An exciton in a square quantum well

An electron and a hole with m_h/m_e = 1 lie between hard walls at z = 0 and 0.25. With p their relative momentum in the plane and r their distance, H = ½p² − 0.25∂²/∂z_e² − 0.25∂²/∂z_h² − 1/r, in effective atomic units. In the continuum, enclose E, the third level with L_z = 0 that is even about the midplane, measured from 8π².

Bounds are rounded outwards (lower ones down, upper ones up), with the costs Δ rounded down, and θ and the lowest K up. Percentages come from the printed bounds, and the one after “at most” is rounded up.

With ρ the distance in the plane, 1/r ≤ 1/ρ gives the two-dimensional level n = 5/2, E ≥ −2/25.

Subband n is sin(nπz/0.25). The next six pairs of electron and hole subbands of even parity, (2, 2), (1, 3), (3, 1), (3, 3), (2, 4) and (4, 2), cost 3, 4, 4, 8, 9 and 9 times 8π² more than the lowest, or at least Δ = 236, 315, 315, 631, 710 and 710. Hydrogen's ground state gives ⟨1/r⟩ ≤ √(2⟨K⟩) for the whole kinetic energy K. The ratio of that bound to K's excess over the threshold falls as K grows. So in the higher subbands it is greatest at their lowest K, about 316, where it's √632/236 ≤ θ = 0.11. So 0.89Δ is left after the attraction. Let V(ρ) be the elements of 1/r from the lowest subband, with V₁ the diagonal one. Keeping that subband alone, the planar well of depth V₁ bounds E from above. Completing a square with each higher subband's remaining cost gives the deeper well W = V₁ + ΣV²/(0.89Δ), which bounds it from below. The table shows three of the V. Its W sums five, unrounded, and charges the rest of the variance to the sixth Δ.
ρ | 1/ρ | V₁ | V to (2, 2) | V to (1, 3) | V to (3, 1) | variance of 1/r | W | 1/ρ + 0.0001
0.01 | 100 | 32.1 | 13 | −6.7 | −6.7 | 650 | 33.8 | 100
0.02 | 50.0 | 24.1 | 7.9 | −4.2 | −4.2 | 180 | 24.7 | 50.0
0.06 | 16.7 | 12.8 | 2.3 | −1.2 | −1.2 | 9.6 | 12.9 | 16.7
0.1 | 10.0 | 8.75 | 0.92 | −0.52 | −0.52 | 1.5 | 8.75 | 10.0
0.3 | 3.33 | 3.26 | 0.065 | −0.038 | −0.038 | 0.0073 | 3.26 | 3.33
0.8 | 1.25 | 1.25 | 0.0039 | −0.0023 | −0.0023 | 2.6e-5 | 1.25 | 1.25
2 | 0.500 | 0.500 | 2.5e-4 | −1.5e-4 | −1.5e-4 | 1.1e-7 | 0.500 | 0.500
4 | 0.250 | 0.250 | 3.2e-5 | −1.9e-5 | −1.9e-5 | 1.7e-9 | 0.250 | 0.250
10 | 0.100 | 0.100 | 2.0e-6 | −1.2e-6 | −1.2e-6 | 7.1e-12 | 0.100 | 0.100
30 | 0.0333 | 0.0333 | 7.5e-8 | −4.4e-8 | −4.4e-8 | <1e-13 | 0.0333 | 0.0334
The last column is proved to exceed W, so E ≥ −0.0001 − 1²/(2·2.5²) ≥ −0.0801, which gains nothing. The mean squared separation along z is 0.0625·(1/6 − 1/π²) ≈ 0.00408, so far out V₁ ≈ 1/ρ − 0.00204/ρ³.

Fine staircases put V₁'s level between −0.075857 and −0.075806, so E ≤ −0.075806. All the V² add up to the variance of 1/r in the lowest subband, so W's sum can stop after a few terms, with the remainder charged to the next Δ:
terms | next Δ | lower | gap/binding | seconds
0 | 236 | −0.075956 | 0.20% | 0.6
1 | 315 | −0.075938 | 0.17% | 0.6
2 | 315 | −0.075938 | 0.17% | 0.7
3 | 631 | −0.075917 | 0.15% | 0.8
5 | 710 | −0.075915 | 0.14% | 0.7
So one subband misses at most 0.15% of the binding energy, which is taken at the upper bound. The staircases' own error is 47% of the last gap.

The one-subband state has ⟨ρ⟩ ≈ 10.0 and ⟨V₁⟩ ≈ 0.149, and ⟨V²⟩/Δ is 0.0058/236 ≈ 2.5e-5 for (2, 2), 0.0016/315 ≈ 5.1e-6 for (1, 3), 0.0016/315 ≈ 5.1e-6 for (3, 1), 0.0023/631 ≈ 3.6e-6 for (3, 3) and 5.7e-4/710 ≈ 8.0e-7 for (2, 4) (uncertified).

Scaling the width, with each E measured from its own subband:
width | θ | lower | upper | gap/binding
0.075 | 0.032 | −0.0784286 | −0.0783900 | 0.049%
0.15 | 0.064 | −0.0772194 | −0.0771568 | 0.081%
0.2 | 0.085 | −0.0765321 | −0.0764489 | 0.11%
0.25 | 0.11 | −0.075915 | −0.075806 | 0.14%
0.3 | 0.13 | −0.075353 | −0.075215 | 0.18%